Lower bounds from spin-reflection positivity for a C₁₂H₁₀ hydrocarbon with one square and one hexagon in the Hubbard model

The molecule is C₁₂H₁₀, with the SMILES C=CC=C1C=CC(=C)C2=C1C=C2. Its 12 carbons, numbered in that order, have one π orbital each, and the 13 bonds are 1–2–…–8, 9–10–11–12, 4–10, 7–9 and 9–12. The Hamiltonian is H = −t Σ hᵢⱼ + U Σ nᵢ↑nᵢ↓, where hᵢⱼ = Σσ (c†ᵢσ cⱼσ + h.c.) hops along a bond. Here t = 1 and U = 6, so energies are in units of t.

E(M) is the lowest energy of this finite lattice model with 12 π electrons and Sᶻ = M, that is, with total spin at least M. We certify these energies and the spin gap.

Bounds are rounded outwards (lower ones down, upper ones up), unless marked ≈. Differences and percentages come from the printed numbers.

Atoms 1, 3, 5, 7, 10 and 12 form one sublattice, against six in the other, and we start from half the difference, M = 0. Exchange particles and holes for the down spins, with a sign on one sublattice. A state becomes a 924×924 matrix W, indexed by the occupations a of six up electrons and b of six down holes. H acts as L(W) = TW + WT + D∘W, where T is the spinless hopping, ∘ multiplies entries, and D(a, b) = 36 − 6a·b. The cross term is minus a Gram matrix.

Replacing a Hermitian W by |W| can't raise that term and changes no other, so some lowest state has W₀ ⪰ 0 (Lieb). If W ≻ 0 and L(W) ⪰ eW, then E(0) tr(W₀W) = tr(W₀L(W)) ≥ e tr(W₀W). This matrix form of Barta's bound needs only 924×924 factorizations for 853,776 amplitudes. The Hückel levels are ±2.454, ±1.732, ±1.558, ±1.162, ±0.450 and 0 (twice). W = 1 has L(W) = 2T, so the lowest six give e ≈ 2×(−7.356) = −14.712. The best determinant found gives −4.13947 and a converged Lanczos vector −5.21795. Errors below are measured from the latter, as shares of the correlation energy between the two, 1.07848.

The matrix exp(−βT) is a projected spin-density-wave state, and multiplying its entries by exp(−gD), a Gutzwiller factor, keeps it positive. With tr W² = 1 and δ = 10⁻⁷ added to the diagonal, the largest e and the Rayleigh quotient bracket E(0) (a dash is below −100):

β | g = 0 | g = 0.05 | g = 0.1 | g = 0.2 | g = 0.3
0.15 | [−9.4, −3.2] | [−10.6, −2.5] | [−11.5, −2.0] | [−12.9, −1.1] | [−13.7, −0.6]
0.3 | [−7.9, −4.38] | [−7.6, −4.0] | [−9.0, −3.4] | [−11.2, −2.1] | [−12.7, −1.2]
0.4 | [−22, −4.36] | [−6.6, −4.48] | [−7.8, −4.0] | [−10.3, −2.7] | [−12.1, −1.6]
0.7 | [–, −2.8] | [−23, −4.36] | [−6.9, −4.81] | [−8.4, −3.9] | [−10.7, −2.5]
1.5 | [–, 0.5] | [−54, −2.4] | [−19, −4.21] | [−9.0, −4.71] | [−9.7, −3.4]
3 | [–, 1.9] | [−69, −1.3] | [−31, −3.4] | [−15.0, −4.59] | [−12.2, −3.5]

The best lower bound here, at β = 0.4 and g = 0.05, errs by 128%, and the best upper bound, at β = 0.7 and g = 0.1, by 38%. Lanczos vectors grown from W = 1 needn't be positive, so δ is tuned for their lower bounds.

steps | least eigenvalue of W | δ | E(0) ≥ | error | E(0) ≤ | error
4 | −0.008 | 0.03 | −7.49 | 211% | −4.454 | 71%
8 | −0.006 | 0.03 | −7.99 | 257% | −5.012 | 19%
12 | −0.005 | 0.1 | −10.61 | 500% | −5.159 | 5.5%
16 | −0.005 | 0.1 | −11.05 | 541% | −5.204 | 1.3%
24 | −3×10⁻⁴ | 0.003 | −7.77 | 237% | −5.21757 | 0.035%
32 | 6×10⁻⁶ | 10⁻⁴ | −5.71 | 46% | −5.21794 | 0.00093%

After 126 Lanczos steps, W's eigenvalues begin 0.411, 0.406, 0.235, 0.229 and 0.185. With δ = 10⁻⁹ it proves −5.21797 ≤ E(0) ≤ −5.21795, in 16 s. Other sectors go the same way.

M | size of W | free electrons | E(M) ≥ | E(M) ≤ | E(M) − E(M − 1)
0 | 924 | −14.712 | −5.2180 | −5.2179 | –
1 | 792 | −14.712 | −5.0684 | −5.0683 | [0.1495, 0.1497]
2 | 495 | −13.812 | −4.6827 | −4.6826 | [0.3856, 0.3858]
3 | 220 | −11.488 | −3.8851 | −3.8850 | [0.7975, 0.7977]
4 | 66 | −8.372 | −2.8794 | −2.8792 | [1.0056, 1.0059]
5 | 12 | −4.908 | −1.6240 | −1.6239 | [1.2552, 1.2555]
6 | 1 | 0.000 | 0.0000 | 0.0000 | [1.6239, 1.6240]

So the ground state is a singlet, and the lowest state of higher spin is 0.1495 to 0.1497 above it, against 0.000 for free electrons.